A two-dimensional trion with unlike holes: a lower bound from the local energy, built term by term

Particles 1, 2 and 3 move in the xy plane with masses 20, 40 and 1 and charges 1, 1 and −1, and their centre of mass is at rest. The distances of 1 and 2 from 3 are a and b, and from each other u. Throughout, ∇² stands for Σ∇ᵢ²/mᵢ and ∇f·∇g for Σ∇ᵢf·∇ᵢg/mᵢ, summed over the moving particles. E is the ground-state energy. In units with ħ = 1, in which the Coulomb energy of unit charges at unit distance is 1,
  H = −∇²/2 + V, with V = −1/a − 1/b + 1/u.
A large variational calculation gives E ≈ −2.4491 (computed), and the continuum starts at −80/41. The task is to prove a lower bound without a basis set.

The configurations are |a − b| ≤ u ≤ a + b. The cosines of the triangle's angles at 1, 2 and 3 are c₁ = (a² + u² − b²)/(2au), c₂ = (b² + u² − a²)/(2bu) and c = (a² + b² − u²)/(2ab). The lowest state is unique and has no nodes, so it is a function of a, b and u. With Δ = ∇²,
  |∇a|² = 21/20, |∇b|² = 41/40, |∇u|² = 3/40, ∇a·∇b = c, ∇a·∇u = c₁/20, ∇b·∇u = c₂/40, Δa = 21/(20a), Δb = 41/(40b), Δu = 3/(40u).

The local energy of φ = exp(−S) is
  W = Hφ/φ = V + ΔS/2 − |∇S|²/2.
For any state ψ of this form, integration by parts gives ⟨ψ|H − W|ψ⟩ = ∫|∇ψ − ψ∇φ/φ|²/2 ≥ 0, so E ≥ inf W (Barta's inequality). Here S must be finite inside the region. It may have cusps, but no kink across a surface, which would add a delta function to W. W is concave in the coefficients of S, so optimizing them is a convex problem with one constraint for each configuration, and only a few constraints are active. Adding a multiple of f to S changes W at the rate Δf/2 − ∇S·∇f. It can raise the best bound by at most its coefficient times the sum of these rates, weighted by the active constraints' Lagrange multipliers. Limits are for ε → 0⁺. Where W diverges, the constraint is that its leading coefficient is not negative, and the rates are those of that coefficient. The rates use the printed coefficients. Multipliers and optimized values are only computed. The multipliers add up to 1, apart from those where W diverges, and negligible ones are left out. “Proved” means that W ≥ the bound, with its denominators cleared, was verified rigorously for all configurations by Bernstein subdivision. Proved bounds are rounded down, and the gaps and their percentages come from the bounds and E as printed.

Start with S = αa + βb + γu, for which
  W = (21α − 40)/(40a) + (41β − 80)/(80b) + (3γ + 80)/(80u) − 21α²/40 − 41β²/80 − 3γ²/80 − αβc − αγc₁/20 − βγc₂/40.
With γ = 0, β = 1.96 and α = 1.91, E ≥ −7.7 is proved, which leaves a gap of 5.3 to the computed E.
At the optimum, the active constraints are:
  (1) a = 1/ε + 0.5, b = 0.5, u = 1/ε (particle 1 far away, in line on the same side of 3): W → −21α²/40 − αβ − αγ/20 − 41β²/80 + βγ/40 − 3γ²/80 + 41β/40 − 2, multiplier 0.5
  (2) a = 0.5, b = 1/ε + 0.5, u = 1/ε (particle 2 far away, in line on the same side of 3): W → −21α²/40 − αβ + αγ/20 − 41β²/80 − βγ/40 − 3γ²/80 + 21α/20 − 2, multiplier 0.5
  (3) a = 0.5 + ε, b = ε, u = 0.5 (particle 2 at 3, in line on the same side of 3): εW → 41β/80 − 1, multiplier 6.6
  (4) a = ε, b = 0.5 + ε, u = 0.5 (particle 1 at 3, in line on the same side of 3): εW → 21α/40 − 1, multiplier 6.5
Constraint (1) lies on a = 1/ε + ℓ, b = ℓ, u = 1/ε for some ℓ, where
  W → (41β − 80)/(80ℓ) − 3(2α/3 − β/3 + γ)²/80 − 61(α + β)²/120.

Each new term comes from a scan of simple ones, with constants sized from the variational wave function. Every candidate in turn is added, with all the coefficients roughly optimized, and one is picked by how much of the gap it closes, with a penalty for a long Δf. The other candidates shown are sampled afterwards, favouring those that gain, but leaving out any that beat it or nearly tie. Pairs of the candidates shown are tried too, though some may be skipped. A pair is kept only if it looks clearly better than those tried that include the term picked and have no tiny coefficient. The search also tries dropping a term that it added earlier, or changing any constant in it. These tries are reported only when they are adopted.

Round 1. About 180 candidates are tried for a term δf, including these:
  f = b(u − a)/(0.5 + a + u).
  f = b²/(a + u), Δf = 41/(10(a + u)) − 21b²/(20a(a + u)²) − 3b²/(40u(a + u)²) − b(40c + c₂)/(10(a + u)²) + b²(45 + 4c₁)/(20(a + u)³).
  f = ab/(a + b), Δf = (41a⁴ + 39a³b + 38ab³ − 80abu² + 42b⁴)/(40ab(a + b)³).
  f = ln(0.5 + (u − a)²), Δf = −21(u − a)/(10a(0.5 + (u − a)²)) + 3(u − a)/(20u(0.5 + (u − a)²)) + (45 − 4c₁)/(20(0.5 + (u − a)²)) + (4c₁ − 45)(u − a)²/(10(0.5 + (u − a)²)²).
  f = (b − u)²/(5 + b + u)².
With all the coefficients optimized again:
  f | rates at (1), (2), (3), (4) | weighted sum | best δ | bound
  b(u − a)/(0.5 + a + u) | 0, 1.9, 0, −0.39 | −1.6 | no gain (meaning under about 1% of what is left to gain)
  b²/(a + u) | 0, −5.0, 0, −0.53 | −5.9 | −0.21 | −6.9
  ab/(a + b) | −2.9, −2.9, 0.51, 0.53 | 3.9 | 0.39 | −6.1
  ln(0.5 + (u − a)²) | −4.8, 0, 0, −0.7 | −7.0 | no gain
  (b − u)²/(5 + b + u)² | 0, 0, −0.018, 0 | −0.12 | no gain
Keep ab/(a + b), so that S = αa + βb + γu + δab/(a + b).
With δ = 0.4, γ = 0.6, β = 1.56 and α = 1.51, E ≥ −6.2 is proved, which leaves a gap of 3.8.
At the optimum, the active constraints are:
  (1) a = 1/ε + 0.5, b = 0.5, u = 1/ε (particle 1 far away, in line on the same side of 3): multiplier 1
  (2) a = ε, b = 0.5 + ε, u = 0.5 (particle 1 at 3, in line on the same side of 3): εW → 21α/40 + 21δ/40 − 1, multiplier 4
  (3) a = ε, b = ε, u = 2ε (both at 3, in line on opposite sides of 3): εW → 21α/40 + 41β/80 + 3γ/160 − δ/4 − 3/2, multiplier 2.8
  (4) a = 0.5 + ε, b = ε, u = 0.5 (particle 2 at 3, in line on the same side of 3): εW → 41β/80 + 41δ/80 − 1, multiplier 2.1

Round 2. About 180 candidates are tried for a term ηf, including these:
  f = ln(0.3 + a − b + u), Δf = 21/(20a(0.3 + a − b + u)) − 41/(40b(0.3 + a − b + u)) + 3/(40u(0.3 + a − b + u)) − (43 − 40c + 2c₁ − c₂)/(20(0.3 + a − b + u)²).
  f = (a − b)³/(1 + u)², Δf = 63(a − b)²/(20a(1 + u)²) − 123(a − b)²/(40b(1 + u)²) + 3(83 − 80c)(a − b)/(20(1 + u)²) − 3(a − b)³/(20u(1 + u)³) + 3(a − b)²(c₂ − 2c₁)/(10(1 + u)³) + 9(a − b)³/(20(1 + u)⁴).
  f = a(b − u)/(0.5 + b + u).
  f = (a − b)³/(2 + u)², Δf = 63(a − b)²/(20a(2 + u)²) − 123(a − b)²/(40b(2 + u)²) + 3(83 − 80c)(a − b)/(20(2 + u)²) − 3(a − b)³/(20u(2 + u)³) + 3(a − b)²(c₂ − 2c₁)/(10(2 + u)³) + 9(a − b)³/(20(2 + u)⁴).
  f = 1/(0.5 + a + b + u), Δf = −21/(20a(0.5 + a + b + u)²) − 41/(40b(0.5 + a + b + u)²) − 3/(40u(0.5 + a + b + u)²) + (43 + 40c + 2c₁ + c₂)/(10(0.5 + a + b + u)³).
  f = 1/(1 + a + u), Δf = −21/(20a(1 + a + u)²) − 3/(40u(1 + a + u)²) + (45 + 4c₁)/(20(1 + a + u)³).
With all the coefficients optimized again:
  f | rates at (1), (2), (3), (4) | weighted sum | best η | bound
  ln(0.3 + a − b + u) | 0, 1.8, 0.10, −0.39 | 6.7 | 0.17 | −6.1
  (a − b)³/(1 + u)² | −3.1, 0.18, 0, −0.17 | −2.7 | no gain
  a(b − u)/(0.5 + b + u) | −1.4, 0, 0, 0.38 | −0.60 | no gain
  (a − b)³/(2 + u)² | −3.1, 0.063, 0, −0.062 | −3.0 | no gain
  1/(0.5 + a + b + u) | 0, −0.23, −4.2, −0.23 | −13 | −0.49 | −4.5
  1/(1 + a + u) | 0, −0.23, −0.54, 0 | −2.4 | −2.2 | −4.9
Keep 1/(0.5 + a + b + u), so that S = αa + βb + γu + δab/(a + b) + η/(0.5 + a + b + u).
With η = −0.5, δ = 1.4, γ = 1, β = 0.8 and α = 0.75, E ≥ −4.6 is proved, which leaves a gap of 2.2.
At the optimum, the active constraints are:
  (1) a = 0.473, b = 0.085, u = 0.388 (in line on the same side of 3): multiplier 0.35
  (2) a = 0.086, b = 0.485, u = 0.399 (in line on the same side of 3): multiplier 0.35
  (3) a = 1/ε² + 1/ε, b = 1/ε, u = 1/ε² (both far away, in line on the same side of 3): W → −21α²/40 − αβ − αγ/20 − αδ − 41β²/80 + βγ/40 − 41βδ/40 − 3γ²/80 + γδ/40 − 41δ²/80, multiplier 0.21
  (4) a = 0.126, b = 0.126, u = 0.252 (in line on opposite sides of 3): multiplier 0.09

Round 3. About 180 candidates are tried for a term ζf, including these:
  f = (a − b)²/(0.3 + u), Δf = 21(a − b)/(10a(0.3 + u)) − 41(a − b)/(20b(0.3 + u)) + (83 − 80c)/(20(0.3 + u)) − 3(a − b)²/(40u(0.3 + u)²) + (a − b)(c₂ − 2c₁)/(10(0.3 + u)²) + 3(a − b)²/(20(0.3 + u)³).
  f = b²/(2 + b), Δf = 41/(10(2 + b)) − 41b/(8(2 + b)²) + 41b²/(20(2 + b)³).
  f = (a − b)²/(2 + u), Δf = 21(a − b)/(10a(2 + u)) − 41(a − b)/(20b(2 + u)) + (83 − 80c)/(20(2 + u)) − 3(a − b)²/(40u(2 + u)²) + (a − b)(c₂ − 2c₁)/(10(2 + u)²) + 3(a − b)²/(20(2 + u)³).
  f = abu/(5 + a + b + u)².
  f = (a − b)²/(1 + a + b)².
  f = ab/(a + b + u), Δf = (a⁴ − 2a³b + 41a³u + 80a²u² − 4ab³ − 80abu² + 2b⁴ + 42b³u + 80b²u² − 40u⁴)/(40abu(a + b + u)²).
With all the coefficients optimized again:
  f | rates at (1), (2), (3), (4) | weighted sum | best ζ | bound
  (a − b)²/(0.3 + u) | −5.6, −5.8, −0.058, 7.4 | −3.3 | −0.51 | −3.17
  b²/(2 + b) | 0.69, −0.46, −3.0, 0.88 | −0.47 | −0.25 | −4.43
  (a − b)²/(2 + u) | −1.6, −1.7, −0.058, 1.8 | −1.0 | −0.42 | −4.09
  abu/(5 + a + b + u)² | 0.020, 0.021, −0.75, −0.00013 | −0.14 | −1.2 | −4.38
  (a − b)²/(1 + a + b)² | −1.3, −1.4, 0, 2.6 | −0.71 | −0.55 | −4.19
  ab/(a + b + u) | 1.2, 1.3, −1.5, −0.52 | 0.51 | 2.9 | −3.38
Keep (a − b)²/(0.3 + u), so that S = αa + βb + γu + δab/(a + b) + η/(0.5 + a + b + u) + ζ(a − b)²/(0.3 + u).
With ζ = −0.5, η = −0.4, δ = −0.15, γ = 0.5, β = 1.31 and α = 1.26, E ≥ −3.19 is proved, which leaves a gap of 0.74.
At the optimum, the active constraints are:
  (1) a = 0.368, b = 0.131, u = 0.357 (75° apart as seen from 3): multiplier 0.48
  (2) a = 1.005/ε, b = 1.02/ε, u = 0.025/ε (both far away, 1° apart as seen from 3): multiplier 0.3
  (3) a = 0.125, b = 0.373, u = 0.362 (75° apart as seen from 3): multiplier 0.22
  (4) a = ε, b = 0.55 + ε, u = 0.55 (particle 1 at 3, in line on the same side of 3): εW → 21α/40 + 21δ/40 − 231ζ/340 − 105η/512 − 1, multiplier 0.85

Round 4. About 180 candidates are tried for a term κf, including these:
  f = abu/(0.5 + a + b + u)².
  f = ln(0.5 + a² + b² + u²), Δf = 2(43 + 3a² + 6b² + 120u²)/(5(1 + 2a² + 2b² + 2u²)²).
  f = ln(3 + a + b), Δf = 21/(20a(3 + a + b)) + 41/(40b(3 + a + b)) − (83 + 80c)/(40(3 + a + b)²).
  f = 1/(3 + a + b), Δf = −21/(20a(3 + a + b)²) − 41/(40b(3 + a + b)²) + (83 + 80c)/(20(3 + a + b)³).
With all the coefficients optimized again:
  f | rates at (1), (2), (3), (4) | weighted sum | best κ | bound
  abu/(0.5 + a + b + u)² | 0.0043, −0.0021, 0.021, 0.062 | 0.059 | 0.33 | −3.15
  ln(0.5 + a² + b² + u²) | 2.4, 0, 2.5, 0 | 1.7 | 0.36 | −2.89
  ln(3 + a + b) | 0.33, 0, 0.41, 0.15 | 0.38 | 0.60 | −3.01
  1/(3 + a + b) | −0.064, 0, −0.086, −0.042 | −0.085 | −2.0 | −3.05
Keep ln(0.5 + a² + b² + u²), so that S = αa + βb + γu + δab/(a + b) + η/(0.5 + a + b + u) + ζ(a − b)²/(0.3 + u) + κ ln(0.5 + a² + b² + u²).
With κ = 0.4, ζ = −0.55, η = −0.37, δ = 0.1, γ = −0.2, β = 1.03 and α = 0.98, E ≥ −2.92 is proved, which leaves a gap of 0.47.
At the optimum, the active constraints are:
  (1) a = 0.746, b = 0.321, u = 0.615 (54° apart as seen from 3): multiplier 0.71
  (2) a = 0.065, b = 0.423, u = 0.442 (103° apart as seen from 3): multiplier 0.14
  (3) a = 0.463, b = 0.083, u = 0.472 (91° apart as seen from 3): multiplier 0.13
  (4) a = 1/ε², b = 1/ε, u = 1/ε² + 1/ε (both far away, in line on opposite sides of 3): multiplier 0.02

Round 5. The term ab/(a + b) now adds little, as the others alone can reach −2.90.
Drop it, so that S = αa + βb + γu + η/(0.5 + a + b + u) + ζ(a − b)²/(0.3 + u) + κ ln(0.5 + a² + b² + u²).
With κ = 0.3, ζ = −0.56, η = −0.36, γ = −0.1, β = 1.12 and α = 1.07, E ≥ −2.91 is proved, which leaves a gap of 0.46.
At the optimum, the active constraints are:
  (1) a = 0.712, b = 0.333, u = 0.597 (57° apart as seen from 3): multiplier 0.75
  (2) a = 0.06, b = 0.42, u = 0.44 (106° apart as seen from 3): multiplier 0.13
  (3) a = 0.453, b = 0.08, u = 0.465 (94° apart as seen from 3): multiplier 0.12

Round 6. About 180 candidates are tried for a term δf, including these:
  f = u²/(0.3 + u), Δf = 3/(10(0.3 + u)) − 3u/(8(0.3 + u)²) + 3u²/(20(0.3 + u)³).
  f = u²/(0.5 + a + b), Δf = 3/(10(0.5 + a + b)) − 21u²/(20a(0.5 + a + b)²) − 41u²/(40b(0.5 + a + b)²) − u(2c₁ + c₂)/(10(0.5 + a + b)²) + u²(83 + 80c)/(20(0.5 + a + b)³).
  f = bu/(b + u), Δf = −(2a²bu − 3b⁴ + b³u + 39bu³ − 41u⁴)/(40bu(b + u)³).
  f = ln(1 + a + b − u), Δf = 21/(20a(1 + a + b − u)) + 41/(40b(1 + a + b − u)) − 3/(40u(1 + a + b − u)) − (43 + 40c − 2c₁ − c₂)/(20(1 + a + b − u)²).
With all the coefficients optimized again:
  f | rates at (1), (2), (3) | weighted sum | best δ | bound
  u²/(0.3 + u) | 0.0098, 0.0039, 0.0019 | 0.0081 | 16 | −2.77
  u²/(0.5 + a + b) | 0.65, −1.2, −0.57 | 0.26 | 0.21 | −2.85
  bu/(b + u) | −0.81, −0.16, 1.9 | −0.40 | −0.016 | −2.89
  ln(1 + a + b − u) | −2.2, 6.7, 3.6 | −0.35 | −0.11 | −2.87
Keep u²/(0.3 + u), so that S = αa + βb + γu + η/(0.5 + a + b + u) + ζ(a − b)²/(0.3 + u) + κ ln(0.5 + a² + b² + u²) + δu²/(0.3 + u).
With δ = 16, κ = 0.3, ζ = −0.55, η = −0.4, γ = −14.8, β = 1.1 and α = 1.06, E ≥ −2.79 is proved, which leaves a gap of 0.34.

In all, S = 1.06a + 1.1b − 14.8u − 0.4/(0.5 + a + b + u) − 0.55(a − b)²/(0.3 + u) + 0.3 ln(0.5 + a² + b² + u²) + 16u²/(0.3 + u)
gives E ≥ −2.79. The gap is 6.5% of the first one, and 68% of the binding energy. Optimized, all the terms give −2.77, and leaving out one that was added earlier would give:
  without 1/(0.5 + a + b + u): −7.6
  without (a − b)²/(0.3 + u): −7.6
  without ln(0.5 + a² + b² + u²): −3.05